Diffusion coefficient of crowding-limited Kawasaki dynamics of a lattice gas with nearest-neighbour attraction

Each site of an infinite chain is empty (0) or holds a particle (1). Strings of adjacent sites change at these rates:
0100 ⇌ 0010: 1 both ways
0101 ⇌ 0011: 1/2 forward, 3/10 back
1100 ⇌ 1010: 3/10 forward, 1/2 back
1101 ⇌ 1011: 3/20 both ways
The equilibrium is a Markov chain along the line, in which 1 follows 0 with probability 3/4 and 0 follows 1 with probability 1/6. Particles are conserved, so there is no gap: if nothing else is conserved, hydrodynamics predicts that a wave of small wave number k relaxes at the rate Dk². Bound the Green–Kubo coefficient D.

Bounds are rounded outwards (lower ones down, upper ones up). Percentages come from the printed bounds, and the one after “at least” is rounded down.

The density is 9/11, and the particle number's variance per site is χ = (18/121)(13/12)/(11/12) = 234/1331. By the Varadhan–Spohn formula, Dχ is the infimum of ΣPc(d + δG)². The sum is over the forward moves, of probability P, rate c and particle displacement d, and δG is the change in any weighted count G of local patterns. G = 0 gives Dχ ≤ (1/176) + (3/176)(1/2) + (5/176)(3/10) + (15/176)(3/20) = 25/704, so D ≤ 3025/14976.

Upper bounds. Let N count a pattern, with * for any site. Scaling one count optimally removes b²/A, where b = ΣPc·d·δG and A = ΣPc·δG². For G = N(1*11) − N(11*1), the flux Pc, in units of 1/45056, splits by (d, δG) as (1, −1): 276, (1, 0): 1037, (1, 1): 186, (1, 2): 101. The distinct gains from a pattern of up to 4 sites that contains no 0, alone or less its mirror image:
G | b | A | D ≤
N(1*11) | 7/5632 | 149/12672 | 0.2013
N(1*11) − N(11*1) | 7/2816 | 433/22528 | 0.2002

Lower bounds. Take other reversible rates a, of either sign, on the same moves, such that forward minus backward rates in a window equal h(window less its last site) − h(window less its first). Then ΣPa·δG = 0 for every G, and Cauchy–Schwarz gives Dχ ≥ (ΣPad)²/Σ(Pa²/c).
With each rule padded to 4 sites, take a = 20 for 0100→0010, 15 for 0101→0011, 9 for 1100→1010, 4 for 1101→1011. Then h = 20[*1*] − 11[*11] + 5[1*1] − 11[11*] + 6[111], where brackets test a pattern. So Dχ ≥ (85/88)²/(1175/44), and D ≥ 0.1987.
With each rule padded to 6 sites, take a = 37 for 001000→000100, 34 for 001001→000101, 34 for 101000→100100, 31 for 101001→100101, 25 for 001010→000110, 25 for 001011→000111, 20 for 101010→100110, 20 for 101011→100111, 15 for 011000→010100, 12 for 011001→010101, 15 for 111000→110100, 12 for 111001→110101, 6 for 011010→010110, 6 for 011011→010111, 6 for 111010→110110, 6 for 111011→110111. Then h = 37[**1**] − 3[**1*1] − 22[**11*] + 3[**111] + 3[*1**1] + 9[*1*1*] − 3[*1*11] − 22[*11**] + 13[*111*] + 3[1**1*] − 3[1*1**] − 2[1*1*1] + 2[1*111] − 3[11*1*] + 3[111**] + 2[111*1] − 2[11111]. So Dχ ≥ (125/88)²/(81077/1408), and D ≥ 0.1993.

Optimizing over all patterns, or all such rates, within a window:
sites | independent choices of a | D ≥ | D ≤ | seconds
2 | – | – | 0.2020 | <0.01
3 | – | – | 0.2020 | <0.01
4 | 2 | 0.1987 | 0.20017 | <0.01
5 | – | – | 0.200065 | 0.01
6 | 4 | 0.19951 | 0.200052 | 0.04
7 | – | – | 0.200049 | 0.2
8 | 10 | 0.199999 | 0.200048 | 0.6
10 | 32 | 0.200036 | – | 1

So 0.200036 ≤ D ≤ 0.200048, a width of 0.0060% of the upper bound. The uncorrelated estimate G = 0 is too high by at least 0.97%.